How a potential on O polarizes the rest of HOSi⁺

HOSi⁺ is linear, in the order H–O–Si along z. It has O–H = 0.97 Å and O–Si = 1.56 Å. Ĥ is the Coulomb Hamiltonian of 10 electrons (12 more are frozen) in 9 orbitals: 5σ² 6σ² 2π⁴ 7σ² of Hartree–Fock (RHF) in cc-pVDZ, and the 4 virtual combinations closest to the STO-3G space. Its rounded integrals define a finite-basis problem, not the continuum one. Energies are in Eh, with totals counted from E(RHF) = −364.124 Eh. The Fock levels are 5σ −1.630 (77% on O), 6σ −1.075 (62% on O), 2π −0.812 (90% on O), 7σ −0.716 (91% on Si), 3π −0.110 (90% on Si), 8σ 0.116 (53% on Si) and 9σ 0.407 (42% on H). Percentages are uncertified weights of orbitals on atoms and, below, of vectors in excitations i → a of the RHF determinant (only the largest are listed).

ψ is the lowest of 1436 ¹A₁ states (in C₂v), with energy E₀. Let O_b be the number of valence electrons on atom b, in Löwdin-orthogonalized projections of the valence STO-3G functions. Adding −εO_a to Ĥ, where a is O, changes ⟨O_b⟩ by εR_b to first order. Bound R_b, first when b is Si. Bounds are rounded outwards. Widths are taken from the printed bounds; other table entries, intermediate steps and diagnostics use unrounded values.

As an exception, the self-response's ratio to the uncoupled one comes from the printed numbers. Its range is rounded outwards.

R_b = 2⟨f|K⁻¹|g⟩, where K = Ĥ − E₀, and f and g are the parts of O_aψ and O_bψ orthogonal to ψ. An untimed diagonalization, then verified, supplies ψ and the gap in K ⪰ Δ for each symmetry in which f has a part:
symmetry | states | lowest state | Δ | f consists of | ‖f‖ | ‖g‖ | ⟨f, g⟩
¹A₁ | 1435 | 88% 2π → 3π | 0.330 | 32% 6σ → 9σ and 28% 5σ → 8σ | 0.9049 | 0.7461 | −0.5013

For any x and y, with residuals r = f − Kx and s = g − Ky, J = ⟨f, y⟩ + ⟨x, s⟩ is off by ⟨r|K⁻¹|s⟩. As ‖2K⁻¹ − 1/Δ‖ ≤ 1/Δ, R_b lies in 2J + (⟨r, s⟩ ± ‖r‖‖s‖)/Δ (Barnsley–Robinson). With x = y = 0 this is (−0.5013 ± 0.9049×0.7461)/0.330 ≈ [−3.57, 0.53]. Taking x = f/ω, with f's mean excitation energy ω = 1.16, and y likewise, gives −0.9924 + (−0.08701 ± 0.2890×0.3684)/0.330 ≈ [−1.58, −0.93]. Later rows make J stationary in larger spaces: the span of O_cψ over all atoms c, or excitations of the determinant. Widths are relative to the uncertified R_b = −1.28.
x and y | dimension | ms | 2J | centre shift | ± | R_b | relative width | R_a
x = y = 0 | 0 | 5 | 0 | −1.519 | 2.046 | [−3.57, 0.53] | 320% | [0.00, 4.97]
x ∝ f, y ∝ g | 1 | 9 | −0.992 | −0.264 | 0.323 | [−1.58, −0.93] | 51% | [1.41, 1.93]
span of all O_cψ | 2 | 9 | −1.009 | −0.287 | 0.326 | [−1.63, −0.96] | 52% | [1.44, 1.97]
singles | 8 | 19 | −0.891 | −1.233 | 1.387 | [−3.52, −0.73] | 218% | [1.25, 4.20]
up to doubles | 77 | 19 | −1.102 | −0.591 | 0.686 | [−2.38, −1.00] | 108% | [1.45, 3.17]
up to triples | 297 | 19 | −1.236 | −0.264 | 0.277 | [−1.78, −1.22] | 44% | [1.65, 2.28]
up to quadruples | 750 | 35 | −1.2766 | −0.0327 | 0.0349 | [−1.345, −1.274] | 5.5% | [1.697, 1.779]
up to quintuples | 1162 | 66 | −1.281 | −0.0055 | 0.0056 | [−1.293, −1.280] | 1.0% | [1.703, 1.718]

The 2 vectors made from the correlated ψ give an interval 2.1 times narrower than the 77 excitations of the determinant.

For all atoms, beside the uncertified sum over uncoupled RHF orbitals:
b | bonds from O | ⟨f, g⟩ | uncoupled | x ∝ f, y ∝ g | span of all O_cψ | up to quintuples | first of all the trial spaces to fix the sign
O | 0 | 0.8188 | 1.993 | [1.41, 1.93] | [1.44, 1.97] | [1.703, 1.718] | x ∝ f, y ∝ g
H | 1 | −0.3175 | −0.537 | [−0.62, −0.30] | [−0.57, −0.25] | [−0.4258, −0.4218] | x ∝ f, y ∝ g
Si | 1 | −0.5013 | −1.456 | [−1.58, −0.93] | [−1.63, −0.96] | [−1.293, −1.280] | x ∝ f, y ∝ g

The signs provably alternate with the number of bonds. By the best bounds on R_a, the self-response is 0.85 to 0.87 times the uncoupled one.